Concavity between exact solutions for a linear rotor in an axial field

(a) A linear rotor has H = L² + V with V = −(9/2) cos θ − cos²θ, in units of its rotational constant. E₀ is its lowest energy with L_z = 1. Enclose E₀ using nearby potentials whose lowest states are known in closed form.
(b) As in (a), with V = −9 cos θ − 4 cos²θ.
(c) As in (a), with V = −(27/2) cos θ − 9 cos²θ.

Bounds, including those on roots, are rounded outwards (lower ones down, upper ones up). Gaps and percentages come from the rounded numbers as printed.

(a) Writing ψ = f(θ) sin θ e^(iϕ) turns H into −∇² + V on f, where ∇²f = f″ + 3f′ cot θ, with weight sin³θ, and V gains the constant 2. With c = cos θ ∈ [−1, 1] and the constant 2 included, V = −c² − 9c/2 + 2.

Let λ be the coefficient of c in V, here −9/2. The lowest level E(λ) is a minimum of linear functions, so it is concave. With φ = e^c,
  Hφ = [(λ + 4)c + 1]φ
  H(cφ) = [(λ + 6)c² + 5c − 2]φ
  H(c²φ) = [(λ + 8)c³ + 11c² − 4c − 2]φ
At λ = −2N − 4, H keeps polynomials of degree N in c, times φ. The N + 1 eigenfunctions so found have at most N nodes in 0 < θ < π, so they are the lowest.

N = 0, λ = −4: E = 1.

N = 1, λ = −6: the matrix [[1, −2], [−2, 5]] has the characteristic polynomial E² − 6E + 1, with lowest root 3 − 2√2, between 0.1715 and 0.1716.

N = 2, λ = −8: the matrix [[1, −2, −2], [−4, 5, −4], [0, −2, 11]] has the characteristic polynomial E³ − 17E² + 55E + 57, with lowest root between −0.8191 and −0.819.

The chord from N = 0 to 1 lies under the curve, so E₀ ≥ (3/4)(1) + (1/4)(0.1715) ≥ 0.7928. The chord from N = 2 to 1, continued, lies over it: E₀ ≤ (7/4)(0.1716) − (3/4)(−0.8191) ≤ 0.9147.

A trial state does better. Take f = 1 + 6c/5 + 3c²/5, so that f′ = (−6c/5 − 6/5) sin θ. Averaging over the normalized measure, ⟨cⁿ⁺²⟩/⟨cⁿ⟩ = (n + 1)/(n + 5) and odd moments vanish, so ⟨c²⟩ = 1/5, ⟨c⁴⟩ = 3/35 and ⟨c⁶⟩ = 1/21. Then
  norm = ⟨9c⁴/25 + 36c³/25 + 66c²/25 + 12c/5 + 1⟩ = 27/875 + 66/125 + 1 = 1364/875
  kinetic = ⟨−36c⁴/25 − 72c³/25 + 72c/25 + 36/25⟩ = −108/875 + 36/25 = 1152/875
  potential = ⟨−9c⁶/25 − 153c⁵/50 − 42c⁴/5 − 57c³/5 − 163c²/25 + 3c/10 + 2⟩ = −3/175 − 18/25 − 163/125 + 2 = −36/875
and E₀ ≤ (1152/875 − 36/875)/(1364/875) = 9/11 < 0.8182.

So 0.7928 ≤ E₀ ≤ 0.8182, a gap of 0.40% of the height above the bottom of the well (6.31). Numerically (uncertified) E₀ ≈ 0.81208. On the same scale the lower bound misses it by 0.31%, and the upper bounds 0.9147 and 0.8182 by 1.6% and 0.097%.

(b) With c = cos θ ∈ [−1, 1] and the constant 2 included, V = −4c² − 9c + 2.

Let λ be the coefficient of c in V, here −9. With φ = e^(2c),
  Hφ = [(λ + 8)c − 2]φ
  H(cφ) = [(λ + 12)c² + 2c − 4]φ
  H(c²φ) = [(λ + 16)c³ + 8c² − 8c − 2]φ
At λ = −4N − 8, H keeps polynomials of degree N in c, times φ.

N = 0, λ = −8: E = −2.

N = 1, λ = −12: the matrix [[−2, −4], [−4, 2]] has the characteristic polynomial E² − 20, with lowest root −2√5, between −4.4722 and −4.4721.

N = 2, λ = −16: the matrix [[−2, −4, −2], [−8, 2, −8], [0, −4, 8]] has the characteristic polynomial E³ − 8E² − 68E + 288, with lowest root between −7.1485 and −7.1484.

The chord from N = 0 to 1 lies under the curve, so E₀ ≥ (3/4)(−2) + (1/4)(−4.4722) ≥ −2.6181. The chord from N = 2 to 1, continued, lies over it: E₀ ≤ (7/4)(−4.4721) − (3/4)(−7.1485) ≤ −2.4648.

A rough trial state does no better. Take f = 1 + 3c + 3c², so that f′ = (−6c − 3) sin θ. Averaging over the normalized measure, ⟨cⁿ⁺²⟩/⟨cⁿ⟩ = (n + 1)/(n + 5) and odd moments vanish, so ⟨c²⟩ = 1/5, ⟨c⁴⟩ = 3/35 and ⟨c⁶⟩ = 1/21. Then
  norm = ⟨9c⁴ + 18c³ + 15c² + 6c + 1⟩ = 27/35 + 3 + 1 = 167/35
  kinetic = ⟨−36c⁴ − 36c³ + 27c² + 36c + 9⟩ = −108/35 + 27/5 + 9 = 396/35
  potential = ⟨−36c⁶ − 153c⁵ − 204c⁴ − 123c³ − 28c² + 3c + 2⟩ = −12/7 − 612/35 − 28/5 + 2 = −114/5
and E₀ ≤ (396/35 − 114/5)/(167/35) = −402/167 < −2.4071.

So −2.6181 ≤ E₀ ≤ −2.4648, a gap of 1.5% of the height above the bottom of the well (10.4). Numerically (uncertified) E₀ ≈ −2.59254. On the same scale the lower bound misses it by 0.25%, and the upper bounds −2.4648 and −2.4071 by 1.2% and 1.8%.

(c) With c = cos θ ∈ [−1, 1] and the constant 2 included, V = −9c² − 27c/2 + 2.

Let λ be the coefficient of c in V, here −27/2. With φ = e^(3c),
  Hφ = [(λ + 12)c − 7]φ
  H(cφ) = [(λ + 18)c² − 3c − 6]φ
  H(c²φ) = [(λ + 24)c³ + 3c² − 12c − 2]φ
At λ = −6N − 12, H keeps polynomials of degree N in c, times φ.

N = 0, λ = −12: E = −7.

N = 1, λ = −18: the matrix [[−7, −6], [−6, −3]] has the characteristic polynomial E² + 10E − 15, with lowest root −5 − 2√10, between −11.3246 and −11.3245.

N = 2, λ = −24: the matrix [[−7, −6, −2], [−12, −3, −12], [0, −6, 3]] has the characteristic polynomial E³ + 7E² − 153E − 207, with lowest root between −15.8361 and −15.836.

The chord from N = 0 to 1 lies under the curve, so E₀ ≥ (3/4)(−7) + (1/4)(−11.3246) ≥ −8.0812. The chord from N = 2 to 1, continued, lies over it: E₀ ≤ (7/4)(−11.3245) − (3/4)(−15.8361) ≤ −7.9408.

A rough trial state does no better. Take f = 1 + 5c + 6c², so that f′ = (−12c − 5) sin θ. Averaging over the normalized measure, ⟨cⁿ⁺²⟩/⟨cⁿ⟩ = (n + 1)/(n + 5) and odd moments vanish, so ⟨c²⟩ = 1/5, ⟨c⁴⟩ = 3/35 and ⟨c⁶⟩ = 1/21. Then
  norm = ⟨36c⁴ + 60c³ + 37c² + 10c + 1⟩ = 108/35 + 37/5 + 1 = 402/35
  kinetic = ⟨−144c⁴ − 120c³ + 119c² + 120c + 25⟩ = −432/35 + 119/5 + 25 = 1276/35
  potential = ⟨−324c⁶ − 1026c⁵ − 1071c⁴ − 939c³/2 − 70c² + 13c/2 + 2⟩ = −108/7 − 459/5 − 14 + 2 = −4173/35
and E₀ ≤ (1276/35 − 4173/35)/(402/35) = −2897/402 < −7.2064.

So −8.0812 ≤ E₀ ≤ −7.9408, a gap of 0.98% of the height above the bottom of the well (14.4). Numerically (uncertified) E₀ ≈ −8.05880. On the same scale the lower bound misses it by 0.16%, and the upper bounds −7.9408 and −7.2064 by 0.82% and 5.9%.